Inversion of the bromofluoromethyl radical with a breathing coordinate

In the bromofluoromethyl radical (SMILES F[CH]Br), let x be the part of the nuclei's displacement that changes sign when the pyramid at C inverts, and y the accompanying part that does not, in mass-weighted units of 0.587 and 0.187 √u Å. In cm⁻¹, on the whole plane,

H = −48.8 ∂²/∂x² − 480 ∂²/∂y² + V(x) + 3010(y − x²)², V = −1693.9x² + 933.8x⁴.

The surface was fitted to B3LYP/def2-TZVPP energies near the valley, for |x| ≤ 1.25 (rms error 70 cm⁻¹); the rounded numbers define H. With other modes frozen and an approximate barrier, its splittings can be far from the molecule's. Bound the lowest levels that are even and odd in x, E₀ and E₁, and δ = E₁ − E₀. All claims are about this model, not about experiment.

Bounds, including intermediate ones, derived ones and any figure marked "at least", are rounded outwards (lower ones down, upper ones up). Percentages and values of δ come from the printed numbers.

The valley y = x² has minima of −768.2 at x = ±0.952. At each x, the motion in y is an oscillator with ground energy √(480·3010) ≥ 1201.998. Replacing it by that number lowers H (Brattsev and Epstein's form of the Born–Oppenheimer bound). The remaining −48.8 d²/dx² + V has certified levels above −406.909 and −382.055, so E₀ and E₁ are at least 795.089 and 819.943.

The same oscillator state, f(x)exp(−a(y − x²)²/2) with a = √(3010/480), gives Born and Huang's upper bounds. Its dependence on x adds 2·48.8·ax² ≤ 244.5x² to V, and the levels are at most 950.484 and 1002.933. Holding the Gaussian at y = 0.29 instead turns V into 253.141 − 3439.7x² + 3943.8x⁴, and gives 1157.901 and 1276.807.

For a convergent lower bound, set aside 0.2 of the spring as a fixed oscillator:

3010(y − x²)² = 602(y − 0.29)² + 2408S² − (602/0.8)(x² − 0.29)², S = y − 0.29 − (x² − 0.29)/0.8.

V plus the negative term is about −10812.56 + 1534.57x² + 181.3(x² − 7.7)². So H is two oscillators, with quanta 547.31 and 1075.1, plus squares. Bazley and Fox's S² ≥ SPS, with P the projector on products of N states in x, of one parity, and L in y, and the like for the other square, leaves a finite matrix. The upper ends are Ritz values in (N + 1) × (L + 1) states. Past 8 × 6, each row is the tightest on E₀ of three sizes tried.

N × L | E₀ | E₁ | δ | time
3 × 2 | [−5909, 1045] | [−5102, 1092] | [−6147, 7001] | 20 ms
4 × 3 | [−4529, 970] | [−3981, 1005] | [−4951, 5534] | 30 ms
6 × 4 | [−2340, 932] | [−1792, 971] | [−2724, 3311] | 30 ms
8 × 6 | [−150, 916] | [397, 955] | [−519, 1105] | 40 ms
11 × 8 | [911.9, 913.6] | [950.5, 952.1] | [36.9, 40.2] | 70 ms
11 × 14 | [913.178, 913.217] | [951.690, 951.723] | [38.473, 38.545] | 200 ms
15 × 19 | [913.20925, 913.20984] | [951.71625, 951.71678] | [38.5064, 38.5076] | 500 ms

This passes the adiabatic lower bound at 11 × 8. Relative to the zero-point energy 1680, that bound is off by 7.0%, Born and Huang's by 2.2% and the fixed Gaussian's by 15%. For this model of the bromofluoromethyl radical, the best bounds above give 38.5064 ≤ δ ≤ 38.5076. Differences of one-sided bounds are not bounds: the valley alone gives δ ≈ 24.854 (too low), Born and Huang's state gives δ ≈ 52.449 (too high) and the fixed Gaussian gives δ ≈ 118.906 (too high). E₀ lies below the saddle's energy plus the zero-point energy in y, by at least 280.

Gaps and ratios use the printed bounds unless stated. Intermediate decimals and uncertified values are each rounded from full precision.